Ground-state bootstrap of two coupled Kerr oscillators and one linear mode with one- and two-photon driving

Bosonic modes a, b and c have, with no cut-off on the number of quanta,
  H = a†²a² − a†a + (a†² + a²) + b†²b² − b†b + (b†² + b²) + 2c†c + (c† + c) − 0.25(a†b + b†a) − 0.25(b†c + c†b) − 0.25(a†c + c†a).
Bound its lowest eigenvalue E₀ on both sides.

Bounds, including derived ones, are rounded outwards (lower ones down, upper ones up). Widths and growth factors come from the printed numbers.

Means are taken in a ground state, averaged over (a, b) → (b, a) and complex conjugation, so they are real. The equations of motion are
  [a, H] = 2a†a² + 2a† − a − 0.25b − 0.25c
  [b, H] = 2b†b² − 0.25a + 2b† − b − 0.25c
  [c, H] = −0.25a − 0.25b + 2c + 1
Stationarity, ⟨[O, H]⟩ = 0, gives
  O = a: 2⟨a†a²⟩ + ⟨a⟩ − 0.25⟨b⟩ − 0.25⟨c⟩ = 0
  O = c: −0.25⟨a⟩ − 0.25⟨b⟩ + 2⟨c⟩ + 1 = 0
  O = a²: 4⟨a†a³⟩ + 4⟨a†a⟩ − 0.5⟨ab⟩ − 0.5⟨ac⟩ + 2 = 0
  O = ab: 2⟨a†a²b⟩ + 2⟨b†ab²⟩ − 0.25⟨a²⟩ − 2⟨ab⟩ + 4⟨b†a⟩ − 0.25⟨ac⟩ − 0.25⟨b²⟩ − 0.25⟨bc⟩ = 0
  O = c²: −0.5⟨ac⟩ − 0.5⟨bc⟩ + 4⟨c²⟩ + 2⟨c⟩ = 0
No operator lowers the ground energy, so ⟨O†[H, O]⟩ ≥ 0:
  O = a: −2⟨a†²a²⟩ − 2⟨a²⟩ + ⟨a†a⟩ + 0.25⟨b†a⟩ + 0.25⟨c†a⟩ ≥ 0
  O = a†: 2⟨a†²a²⟩ + 2⟨a²⟩ + 3⟨a†a⟩ − 0.25⟨b†a⟩ − 0.25⟨c†a⟩ − 1 ≥ 0
  O = c: 0.25⟨c†a⟩ + 0.25⟨c†b⟩ − 2⟨c†c⟩ − ⟨c⟩ ≥ 0
  O = c†: −0.25⟨c†a⟩ − 0.25⟨c†b⟩ + 2⟨c†c⟩ + ⟨c⟩ + 2 ≥ 0
  O = a†a: −4⟨a²⟩ + 0.25⟨b†a⟩ + 0.25⟨c†a⟩ ≥ 0
  O = a†b: 2⟨a†²b†a²b⟩ − 2⟨a†b†²ab²⟩ + 0.25⟨a†b†a²⟩ + 2⟨b†a²b⟩ − 2⟨a†ab²⟩ + 4⟨a†b†ab⟩ + 0.25⟨a†c†ab⟩ − 0.25⟨b†²ab⟩ − 0.25⟨b†c†ab⟩ − 2⟨b†²b²⟩ + 0.25⟨b†a⟩ − 2⟨b²⟩ + 0.25⟨c†b⟩ ≥ 0

By themselves, squares O†O with O above weight 2 add nothing, since their leading terms can't cancel. They count in the rows that impose both ⟨O†O⟩ ≥ 0 and ⟨O†[H, O]⟩ ≥ 0. The weights are 1 for a and b and 2 for c. The table has the least and greatest ⟨H⟩ that the constraints allow, for all O up to a weight, from exactly checked semidefinite duals. The width between them is relative to 0.237, the best upper bound's gain over the best coherent state, whose energy is about −5.994.

constraints | free moments | lower | upper | width | seconds
squares only | 32 | −6.378 | none | — | 0.05
both, weight 2 | 42 | −6.378 | −2.537 | 16 | 0.2
both, weight 3 | 146 | −6.286 | −4.395 | 8.0 | 3
both, weight 4 | 363 | −6.231137 | −6.171 | 0.25 | 62

A trial state with 18 oscillator states a mode gives E₀ ≤ −6.231074. With constraints left out at weight 3, each bound's distance from the opposite end of the best interval, [−6.231137, −6.231074], grows by the factor in brackets:

restriction | lower | upper
O above weight 2 only annihilates | −6.356 (×2.3) | −4.053 (×1.2)
O above weight 2 has at most one creation operator | −6.314 (×1.5) | −4.346 (×1.0)
no O above weight 2 mixes modes | −6.347 (×2.1) | −4.343 (×1.0)
⟨O†[H, O]⟩ ≥ 0 only to weight 2, stationarity kept | −6.289 (×1.1) | −4.362 (×1.0)
⟨O†O⟩ only to weight 2 | −6.370 (×2.5) | −3.637 (×1.4)

With ⟨H⟩ at most the trial state's energy, the constraints bound other means, beside uncertified values.

mean of | certified at weight 3 | an optimum with squares only
a†a | [1.73, 1.84] | 1.83
c†c | [0.349, 0.374] | 0.37
a†²a² | [2.36, 2.71] | 2.58
a† + a | [−0.137, −0.036] | −0.097
a†² + a² | [−3.21, −3.01] | −3.15
a†b + b†a | [2.88, 3.54] | 3.33
a†b† + ab | [−3.49, −2.82] | −3.23
a†b†ab | [2.91, 3.30] | 3.30

The best coherent state, rounded to a = 1.3i, b = 1.3i and c = −0.5 + 0.3i, gives E₀ ≤ −5.982. The ratio ⟨a†²a²⟩/⟨a†a⟩² is in [0.69, 0.91], so the number distribution is narrower than Poisson's.